Covering a molecule with small reduced density matrices: 5 electrons in 5 orbitals of the radical cation of cyanamide with its N1–H4 and N1–H5 bonds stretched to 1.50 Å

CH₂N₂⁺, the radical cation of cyanamide (SMILES NC#N, with its heavy atoms numbered from the left), with its N1–H4 and N1–H5 bonds stretched from 1.03 to 1.50 Å. We keep 5 electrons in 5 localized ROHF/cc-pVDZ orbitals of the doublet, and freeze the other 16. Filled in the mean field: 1 = sp(N1), 2 = σ(H4–N1–H5). Half filled: 3 = p(N1) − p(N3). Empty: 4 = σ*(N1–H4), 5 = σ*(N1–H5).

H = Σ h_pq E_pq + ½ Σ (pq|rs)(E_pq E_rs − δ_qr E_ps), where E_pq = a_p†a_q + b_p†b_q, and a and b annihilate up and down electrons. Our bounds are for this finite model, defined by these rounded integrals, with h_pq = h_qp, (pq|rs) = (qp|rs) = (rs|pq) and all others zero. All energies are in millihartree.
h11 = −2971, h22 = −2537, h33 = −1813, h44 = −1964, h55 = −1964, h14 = −250, h15 = −250, h24 = −251, h25 = 251, h45 = 18
(11|11) = 655, (11|22) = 521, (11|33) = 275, (11|44) = 466, (11|55) = 466, (22|22) = 499, (22|33) = 269, (22|44) = 436, (22|55) = 436, (33|33) = 517, (33|44) = 230, (33|55) = 230, (44|44) = 596, (44|55) = 290, (55|55) = 596
(12|12) = 105, (13|13) = 19, (14|14) = 72, (15|15) = 72, (23|23) = 5, (24|24) = 96, (25|25) = 96, (34|34) = 4, (35|35) = 4, (45|45) = 10
(11|14) = 101, (11|15) = 101, (11|24) = 77, (11|25) = −77, (11|45) = −4, (22|14) = 48, (22|15) = 48, (22|24) = 64, (22|25) = −64, (22|45) = −20, (33|14) = 31, (33|15) = 31, (33|24) = 43, (33|25) = −43, (33|45) = −15, (44|12) = 95, (44|14) = −4, (44|15) = 44, (44|24) = −50, (44|25) = −73, (44|45) = −3, (55|12) = −95, (55|14) = 44, (55|15) = −4, (55|24) = 73, (55|25) = 50, (55|45) = −3
(12|14) = 8, (12|15) = −8, (12|24) = −26, (12|25) = −26, (13|34) = 6, (13|35) = 6, (14|15) = 28, (14|24) = 65, (14|25) = −22, (14|45) = −4, (15|24) = 22, (15|25) = −65, (15|45) = −4, (23|34) = 3, (23|35) = −3, (24|25) = −26, (24|45) = −19, (25|45) = 19

We want to raise a lower bound on the energy E of the lowest doublet by treating small clusters of orbitals exactly. Which clusters should they be, and how much does it matter that they agree where they overlap? The variational 2-RDM (two-electron reduced density matrix) lower bound, or bootstrap, is a semidefinite program. Its unknowns are the one- and two-body moments (expectation values), and it minimizes ⟨H⟩ under conditions that the true state meets. The moments that it finds, the minimizer, need not be those of any state. They can be taken real, and averaged over spin rotations and the changes of orbitals' signs that leave H unchanged. For an open shell, averaging over rotations makes the program smaller but the bound weaker. We start with the sum rules ⟨N⟩ = 5, ⟨E_pq N⟩ = 5⟨E_pq⟩ and ⟨S²⟩ = ¾, and with ⟨O†O⟩ ≥ 0 for every O that removes two electrons (the P condition), adds two (Q) or moves one (G). At each step we try several further conditions, and keep the cheapest that gains at least three quarters as much as the best.

For orbital 1, say, n1 = E11, m1 = 2 − n1, q1 = n1 − 1, S1 is its spin, and z1, s1 and d1 project on zero, single and double occupation. A configuration lists the number of electrons in each orbital. The upper bound comes from a trial state, here the lowest doublet eigenvector, at −8785.665. Its main configurations, with their weights rounded down, are 22100 95.3%, 20120 0.94%, 20102 0.94%, 11120 0.75%, 11102 0.75%, 02120 0.25%. Numbers are computed in floating point unless they are called proved. Proved bounds are rounded outwards. Unproved energies and gains can be off by 1 in their last digit, as we round them so that they add up. Working uses the printed numbers, an expectation value given without working uses the unrounded moments, and a 0 may be a small number rounded.

Step 1. P, Q and G give −8788.238, which leaves a gap of 2.573. We show a few of the moments, rounded, in units of 10⁻⁴. We mostly pick ones that differ a lot from the trial state's, or that a test below depends on.
moment | meaning | trial state | minimizer
z2 | σ(H4–N1–H5) empty | 200 | 228
S1·S3 | spin correlation of sp(N1) and orbital 3 | 8 | 43
S2·S3 | spin correlation of σ(H4–N1–H5) and orbital 3 | 0 | 122
S3·S4 | spin correlation of orbital 3 and σ*(N1–H4) | −10 | −82
S3·S5 | spin correlation of orbital 3 and σ*(N1–H5) | −10 | −82
E41² | a pair from sp(N1) to σ*(N1–H4) | −1010 | −1217
E51² | a pair from sp(N1) to σ*(N1–H5) | −1010 | −1217
Against the trial state, the minimizer changes the terms of H that move no electrons by +3.53. Among the others, it saves most on moving a pair from sp(N1) to σ*(N1–H4) (−1.49), then a pair from sp(N1) to σ*(N1–H5) (−1.49), then a pair from σ(H4–N1–H5) to σ*(N1–H4) (−1.29).

Erdahl's T1 condition is ⟨O†O + OO†⟩ ≥ 0 for any sum O of products of three annihilators. The three-body terms cancel. T2 is like T1, but for products of a creator followed by two annihilators. The negative eigenvalues of the whole T1 matrix, over spin orbitals, add up to −906 in those units, with most weight on products of the orbitals 234 (17%), 235 (17%), 124 (11%) and 125 (11%). Those of T2 add up to −3620, led by 2†23 (7%), 4†34 (5%), 5†35 (5%) and 3†24 (4%).

To find the numbered tests, we scan thousands of simple inequalities at the minimizer, and pick a few that it breaks, favouring short ones with a large estimated gain.

(1) An odd number of electrons in orbital 3 leaves a net spin. With Y = q3 and T = 2 S1 + 2 S2 − S3, Y + 2Tz is odd, so its square is at least 1, and averaging over rotations gives 3Y² + 4T² ≥ 3.
⟨Y²⟩ = ⟨1 − s3⟩ = 10000 − 9995 = 5
⟨T²⟩ = ⟨3 s1 + 3 s2 + ¾ s3 + 8 S1·S2 − 4 S1·S3 − 4 S2·S3⟩ = 3(179) + 3(154) + ¾(9995) + 8(−114) − 4(43) − 4(122) ≈ 6923
⟨3Y² + 4T² − 3⟩ = 3(5) + 4(6923) − 30000 = −2293, which is impossible. The trial state gives 829.

(2) The spin of orbital 3 can couple to σ(H4–N1–H5) only while that holds one electron, and S2·S3 is −¾ in a singlet and ¼ in a triplet. So S2·S3 ≤ ¼ s2.
⟨¼ s2 − S2·S3⟩ = ¼(154) − 122 = −83.5, which is impossible. The trial state gives 46.

We can ask that a few orbitals have a positive reduced density matrix, with only the electron numbers and spins that the other orbitals can complete. Its higher moments are new unknowns, shared with any other condition on those orbitals.
A condition's cost is its number of Lagrange multipliers: one for an equation or inequality, and r(r + 1)/2 for each spin block with r rows, which makes 1000 for P, Q and G. Its least eigenvalue is that of its matrix at the current minimizer, in the moments' units, with a row for each distinct product of operators. Its gain is the rise in the bound when we add it and solve again. A density matrix has a row for each allowed state. Higher moments are chosen to make the least eigenvalue as large as possible, even where kept conditions share them.
We rank the small sets of orbitals by an estimate of their gain, and try the leading ones and a few others.
condition | cost | least eigenvalue | gain
density matrix of {2,3} | 15 | −42 | 0.161
density matrix of {1,2,3} | 103 | −12 | 0.447
density matrix of {1,2,4} | 103 | −1.6 | 0.396
density matrix of {1,3,5} | 103 | −2.2 | 0.237
density matrix of {2,4,5} | 103 | −2.4 | 0.368
We keep the density matrix of {1,2,3}, and the gap falls to 2.126.

T2′ extends T2 by letting each of its two squares add its own single annihilators, on any of the same orbitals, to O. Braces limit O to some orbitals. Doublet or quartet limits O to that spin. Three-positivity is ⟨O†O⟩ ≥ 0 for every O with terms of degree one and three, with the three-body moments as new unknowns.
How much of that density matrix was needed? Each of these follows from it, and is tried in its place.
condition | cost | least eigenvalue | gain | part of its gain
T1 on {1,2,3} | 37 | 22 | 0.000 | 0%
quartet T2 on {1,2,3} | 45 | −0.28 | 0.000 | 0%
density matrices of {1,2}, {1,3} and {2,3} | 45 | −42 | 0.280 | 63%
T2′ on {1,2,3} | 606 | −127 | 0.400 | 89%
T1 on {1,2,3} plus T2′ on {1,2,3} | 643 | – | 0.400 | 89%
three-positivity on {1,2,3} | 1094 | −67 | 0.407 | 91%

Step 2.
moment | meaning | trial state | minimizer
m2n4 | holes in σ(H4–N1–H5) times electrons in σ*(N1–H4) | 582 | 626
S1·S3 | spin correlation of sp(N1) and orbital 3 | 8 | 29
S2·S3 | spin correlation of σ(H4–N1–H5) and orbital 3 | 0 | −24
E41² | a pair from sp(N1) to σ*(N1–H4) | −1010 | −1191
E54q3 | an electron from σ*(N1–H4) to σ*(N1–H5), times excess electrons in orbital 3 | 0 | 21

(3) This tests the amplitude for moving an electron from σ*(N1–H4) to σ*(N1–H5) with the T2 operators u = E43a3 and v = E53a3, writing (u,v) for ⟨u†v + vu†⟩.
(u,u) = ⟨½ + ½ q3 − ½ s3 − ½ q3n4⟩ = 5000 + ½(−2) − ½(9998) − ½(−5) = 2.5
(v,v) = ⟨½ + ½ q3 − ½ s3 − ½ q3n5⟩ = 5000 + ½(−2) − ½(9998) − ½(−5) = 2.5
(u,v) = ⟨−½ E54q3⟩ = −½(21) = −10.5
For O = u + v, (O,O) = 2.5 + 2.5 + 2(−10.5) = −16, which is impossible. The trial state gives 0.

(4) An odd number of electrons in σ(H4–N1–H5), σ*(N1–H4) and σ*(N1–H5) leaves a net spin. With Y = m2 − n4 − n5 + 1 and T = S2 + S4 + S5, Y + 2Tz is odd, so 3Y² + 4T² ≥ 3.
⟨Y²⟩ = ⟨1 + 3 m2 − n4 − n5 + 2 z2 + 2 d4 + 2 d5 − 2 m2n4 − 2 m2n5 + 2 n4n5⟩ = 10000 + 3(594) − 472 − 472 + 2(225) + 2(211) + 2(211) − 2(626) − 2(626) + 2(98) = 9824
⟨T²⟩ = ⟨¾ s2 + ¾ s4 + ¾ s5 + 2 S2·S4 + 2 S2·S5 + 2 S4·S5⟩ = ¾(145) + ¾(50) + ¾(50) + 2(−13) + 2(−13) + 2(−15) ≈ 102
⟨3Y² + 4T² − 3⟩ = 3(9824) + 4(102) − 30000 = −120, which is impossible. The trial state gives 45.

An independent density matrix keeps its higher moments to itself, which matters only if it has two or more orbitals in common with another.
condition | cost | least eigenvalue | gain if independent | gain
density matrix of {1,2,4} | 103 | −1.1 | 0.355 | 0.355
density matrix of {1,2,5} | 103 | −1.1 | 0.355 | 0.355
density matrix of {1,4,5} | 103 | −0.98 | – | 0.282
density matrix of {2,3,4} | 103 | −0.05 | 0.001 | 0.001
density matrix of {2,4,5} | 103 | −1.2 | – | 0.295
density matrix of {3,4,5} | 103 | −7.1 | – | 0.090
We keep the density matrix of {1,2,4}, and the gap falls to 1.771.

Step 3.
moment | meaning | trial state | minimizer
S1·S3 | spin correlation of sp(N1) and orbital 3 | 8 | 35
S2·S3 | spin correlation of σ(H4–N1–H5) and orbital 3 | 0 | −39
S3·S5 | spin correlation of orbital 3 and σ*(N1–H5) | −10 | 19
E52² | a pair from σ(H4–N1–H5) to σ*(N1–H5) | −1921 | −2035
E51E42 | electrons from sp(N1) to σ*(N1–H5) and from σ(H4–N1–H5) to σ*(N1–H4) | −689 | −800

The negative eigenvalues of T1 add up to −552, led by 235 (18%), 135 (13%), 234 (12%) and 134 (11%). Those of T2 add up to −2328, led by 5†35 (9%), 4†34 (6%), 2†15 (5%) and 3†25 (4%).

condition | cost | least eigenvalue | gain if independent | gain
density matrix of {1,2,5} | 103 | −1.1 | 0.255 | 0.255
density matrix of {1,4,5} | 103 | −1.3 | 0.352 | 0.356
density matrix of {2,3,5} | 103 | −1.7 | 0.003 | 0.003
density matrix of {2,4,5} | 103 | −1.1 | 0.294 | 0.411
The last addition has raised the gain of the density matrix of {1,4,5} from 0.282 to 0.356. We keep the density matrix of {2,4,5}, and the gap falls to 1.360.

Step 4.
moment | meaning | trial state | minimizer
m1n5 | holes in sp(N1) times electrons in σ*(N1–H5) | 310 | 338
m2n5 | holes in σ(H4–N1–H5) times electrons in σ*(N1–H5) | 582 | 621
S2·S3 | spin correlation of σ(H4–N1–H5) and orbital 3 | 0 | −40
S3·S5 | spin correlation of orbital 3 and σ*(N1–H5) | −10 | 33
E52² | a pair from σ(H4–N1–H5) to σ*(N1–H5) | −1921 | −2011
Against the trial state, the minimizer changes the terms of H that move no electrons by +2.55. Among the others, it saves most on moving a pair from σ(H4–N1–H5) to σ*(N1–H5) (−0.87), then two electrons from sp(N1) and σ(H4–N1–H5) to σ*(N1–H4) and σ*(N1–H5) (−0.85), then a pair from sp(N1) to σ*(N1–H4) (−0.67).

(5) An odd number of electrons in sp(N1), σ(H4–N1–H5) and σ*(N1–H5) leaves a net spin. With Y = m1 + m2 − n5 − 1 and T = S1 + S2 + S5, Y + 2Tz is odd, so 3Y² + 4T² ≥ 3.
⟨Y²⟩ = ⟨1 − m1 − m2 + 3 n5 + 2 z1 + 2 z2 + 2 d5 + 2 m1m2 − 2 m1n5 − 2 m2n5⟩ = 10000 − 326 − 607 + 3(472) + 2(74) + 2(215) + 2(208) + 2(187) − 2(338) − 2(621) = 9933
⟨T²⟩ = ⟨¾ s1 + ¾ s2 + ¾ s5 + 2 S1·S2 + 2 S1·S5 + 2 S2·S5⟩ = ¾(177) + ¾(178) + ¾(56) + 2(−113) + 2(−11) + 2(−14) ≈ 32
⟨3Y² + 4T² − 3⟩ = 3(9933) + 4(32) − 30000 = −73, which is impossible. The trial state gives 50.

condition | cost | least eigenvalue | gain if independent | gain
density matrix of {1,2,5} | 103 | −0.73 | 0.251 | 0.302
density matrix of {1,3,4} | 103 | −0.76 | 0.037 | 0.100
density matrix of {1,4,5} | 103 | −0.79 | 0.115 | 0.131
density matrix of {3,4,5} | 103 | −4.5 | 0.090 | 0.090
We keep the density matrix of {1,2,5}, and the gap falls to 1.058.

Step 5.
moment | meaning | trial state | minimizer
m1n4 | holes in sp(N1) times electrons in σ*(N1–H4) | 310 | 333
m1n5 | holes in sp(N1) times electrons in σ*(N1–H5) | 310 | 333
S1·S3 | spin correlation of sp(N1) and orbital 3 | 8 | 33
S2·S3 | spin correlation of σ(H4–N1–H5) and orbital 3 | 0 | −32
E41E52 | electrons from sp(N1) to σ*(N1–H4) and from σ(H4–N1–H5) to σ*(N1–H5) | 689 | 775

The negative eigenvalues of T1 add up to −286, led by 145 (12%), 234 (10%), 235 (10%) and 124 (9%). Those of T2 add up to −1149, led by 4†34 (7%), 5†35 (7%), 2†14 (4%) and 2†15 (4%).

(6) An odd number of electrons in sp(N1), σ*(N1–H4) and σ*(N1–H5) leaves a net spin. With Y = m1 − n4 − n5 + 1 and T = S1 + S4 + S5, Y + 2Tz is odd, so 3Y² + 4T² ≥ 3.
⟨Y²⟩ = ⟨1 + 3 m1 − n4 − n5 + 2 z1 + 2 d4 + 2 d5 − 2 m1n4 − 2 m1n5 + 2 n4n5⟩ = 10000 + 3(324) − 465 − 465 + 2(69) + 2(210) + 2(210) − 2(333) − 2(333) + 2(59) = 9806
⟨T²⟩ = ⟨¾ s1 + ¾ s4 + ¾ s5 + 2 S1·S4 + 2 S1·S5 + 2 S4·S5⟩ = ¾(186) + ¾(45) + ¾(45) + 2(−13) + 2(−13) + 2(−8) = 139
⟨3Y² + 4T² − 3⟩ = 3(9806) + 4(139) − 30000 = −26, which is impossible. The trial state gives 55.

condition | cost | least eigenvalue | gain if independent | gain
density matrix of {1,3,4} | 103 | −1.5 | 0.003 | 0.079
density matrix of {1,3,5} | 103 | −1.5 | 0.003 | 0.079
density matrix of {1,4,5} | 103 | −0.73 | 0.101 | 0.122
density matrix of {3,4,5} | 103 | −0.71 | 0.048 | 0.048
We keep the density matrix of {1,4,5}, and the gap falls to 0.936.

These five additions cost 515. Leaving out each addition in turn would lose 0.333, 0.293, 0.254, 0.293 and 0.122. For comparison, P, Q and G would leave 0.811 with the density matrices of all triples at a cost of 1030, or 0.394 with all of T1 at a cost of 875, or 0.110 with all of T2′ at a cost of 10455.

For the member of the multiplet with Sz = S, which S₊ annihilates, instead of the average over rotations, P, Q and G alone would cost 2795 and leave an energy gap of 1.144.

For the conditions that we kept, the Lagrange multipliers write H as a constant plus terms with nonnegative expectation values (a sum-of-squares certificate, too long to print). Rounding them and the trial state, checking in exact arithmetic and rounding the result outwards proves −8786.601 ≤ E ≤ −8785.664.
Evaluating the certificate in the trial state shows where the remaining gap is, rounded so as to add up: 0.006 in P, 0.007 in Q, 0.686 in G, 0.072 in the density matrix of {1,2,3}, 0.022 in the density matrix of {1,2,4}, 0.073 in the density matrix of {2,4,5}, 0.022 in the density matrix of {1,2,5} and 0.048 in the density matrix of {1,4,5}.